A Peierls distortion of the Hubbard model on the chain of corner-sharing tetrahedra at n = 1

Spin-½ electrons move on an infinite one-dimensional lattice with sites A, B, C, D, E and F in each cell. Each cell's bonds, with the far end's cell offset in brackets, are of three types:
  α: A–B, A–C, B–D, C–D, D–E, D–F, E–A(1), F–A(1)
  β: A–D, D–A(1)
  γ: B–C, E–F
Coordination numbers are 6 for A and D, and 3 for B, C, E and F.

  H = −Σ_bonds t T_ij + Σ_sites U d_i,

with T_ij = Σ_σ (c†_iσ c_jσ + h.c.), n_i = n_i↑ + n_i↓ and d_i = n_i↑ n_i↓. Here t = 1 and U = 5. There is n = 1 electron per site, and e is the ground-state energy per site. A static distortion multiplies t by 1 + u on B–C, and by 1 − u on E–F, at an elastic cost Ku² per site, with |u| ≤ 1. For which K does the minimum of Φ = e(u) + Ku² provably lie at u ≠ 0, and where?

Bounds on e, Φ and |u| are rounded outwards (lower ones down, upper ones up), and the limits on K down. Gaps come from the printed numbers.

Lower bounds come from Anderson's argument. In a symmetry-averaged state equivalent terms have equal means, so one cell of H − μ Σ n_i has the same mean as any cluster operator h with the same total coefficient for each type of term. That mean is at least the lowest level of h over all particle numbers, or the sum of these if several clusters share h. The equivalent sites are A ~ D and B ~ C ~ E ~ F. At u ≠ 0 only the symmetries that keep the distortion count, so some types split. The coefficients are optimized on the sites A0 B0 C0 D0 (I) and D0 E0 F0 A1 (II), and then on A0 B0 C0 D0 E0 F0 A1 B1, there with T_ij and S_i·S_j allowed on further pairs (S_i the spin at i), in 16 s a point. Sites are named by position, so B1 is site B of cell 1. Upper bounds are from matrix-product states of bond dimension up to 56. The gap between the two is given relative to the energy 0.6043 that the undistorted trial state gains over uncorrelated sites, filled at random so as to minimize just the on-site terms. These have energy 0.

At u = 0, with sites numbered from 1 as listed, the coefficients on four sites, at μ = 2.44, round to
  h on I = −4(T_12 + T_13 + T_24 + T_34)/4 − T_14 − T_23 + 5(d_1 + d_4)/2 + 10(d_2 + d_3)/2 − 2.44(n_1 + n_4)/2 − 4.88(n_2 + n_3)/2.
  h on II = −4(T_12 + T_13 + T_24 + T_34)/4 − T_14 − T_23 + 5(d_1 + d_4)/2 + 10(d_2 + d_3)/2 − 2.44(n_1 + n_4)/2 − 4.88(n_2 + n_3)/2.
With 0, 1, 2, … electrons the lowest levels are about 0.00, −4.92, −9.07, −9.566, −9.564, −8.50, −6.22, −3.20, 0.36 on I; 0.00, −4.92, −9.07, −9.566, −9.564, −8.50, −6.22, −3.20, 0.36 on II. The proved minima give e ≥ [−9.5656 − 9.5656 + 2.44 × 6]/6 ≥ −0.7486. A separate certificate, not shown, has less rounded coefficients, and its own minima over all particle numbers give −0.7481.

At u = 0.5, the coefficients on four sites, at μ = 3.29, round to
  h on I = −4(T_12 + T_13 + T_24 + T_34)/4 − T_14 − 1.5 T_23 + 6.01(d_1 + d_4)/2 + 10(d_2 + d_3)/2 − 3.78(n_1 + n_4)/2 − 6.58(n_2 + n_3)/2.
  h on II = −4(T_12 + T_13 + T_24 + T_34)/4 − 0.5 T_23 − T_14 + 3.99(d_1 + d_4)/2 + 10(d_2 + d_3)/2 − 2.8(n_1 + n_4)/2 − 6.58(n_2 + n_3)/2.
The levels are about 0.00, −6.05, −11.18, −12.20, −13.068, −12.20, −10.08, −7.92, −4.71 on I; 0.00, −5.21, −9.72, −11.47, −11.636, −11.13, −9.65, −7.33, −4.77 on II. The proved minima give e ≥ [−13.0678 − 11.6361 + 3.29 × 6]/6 ≥ −0.8274. Keeping more decimals of the minima gives −0.8273.

The table's other lower bounds, including all those on 8 sites, come from separate certificates that are not shown. Unless stated otherwise, what follows uses the better lower bound in each row.
u | lower bound, 4 sites | lower bound, 8 sites | upper bound | gap
0 | −0.7481 | −0.6354 | −0.6043 | 5.1%
0.1 | −0.7511 | −0.6443 | – | –
0.2 | −0.7665 | −0.6592 | −0.6248 | 5.7%
0.3 | −0.7853 | −0.6772 | −0.6457 | 5.2%
0.4 | −0.8057 | −0.6973 | −0.6677 | 4.9%
0.5 | −0.8273 | −0.7189 | −0.6908 | 4.7%
0.6 | −0.8505 | −0.7418 | −0.7148 | 4.5%
0.8 | −0.9011 | −0.7907 | −0.7652 | 4.2%
1 | −0.9581 | −0.8439 | – | –

The lattice distorts if some trial state has Φ below the lower bound at u = 0:
  u = 0.2: −0.6248 is too high
  u = 0.3: (−0.6354 + 0.6457)/0.3² proves it for K < 0.114
  u = 0.4: (−0.6354 + 0.6677)/0.4² proves it for K < 0.201
  u = 0.5: (−0.6354 + 0.6908)/0.5² proves it for K < 0.221
  u = 0.6: (−0.6354 + 0.7148)/0.6² proves it for K < 0.220
  u = 0.8: (−0.6354 + 0.7652)/0.8² proves it for K < 0.202
So u ≠ 0 for every K < 0.221. The bound from four sites would reach K < 0.026. If the trial energy at u = 0 were exact, the limit would be 0.512.

A symmetry reverses u, and e is concave in u since H is linear in it. So between grid points e lies above the chords of the lower bounds. At K = 0.18 the best trial state has Φ ≤ −0.7148 + 0.18 × 0.6² ≤ −0.6500.
range of u | slope of the chord | Φ is at least | verdict
0 to 0.1 | −0.089 | −0.6425 | excluded
0.1 to 0.2 | −0.149 | −0.6520 | possible
0.2 to 0.3 | −0.18 | −0.6610 | possible
0.3 to 0.4 | −0.201 | −0.6685 | possible
0.4 to 0.5 | −0.216 | −0.6739 | possible
0.5 to 0.6 | −0.229 | −0.6770 | possible
0.6 to 0.8 | −0.2445 | −0.6782 | possible
0.8 to 1 | −0.266 | −0.6755 | possible
Solving for the crossings, and rounding outwards, leaves 0.17 ≤ |u| ≤ 1.

At K = 0.12, u = 0.8 gives Φ ≤ −0.6884, which leaves 0.49 ≤ |u| ≤ 1. At K = 0.4, u = 0.3 gives Φ ≤ −0.6097, which leaves |u| ≤ 0.55. At K = 1, u = 0 gives Φ ≤ −0.6043, which leaves |u| ≤ 0.26.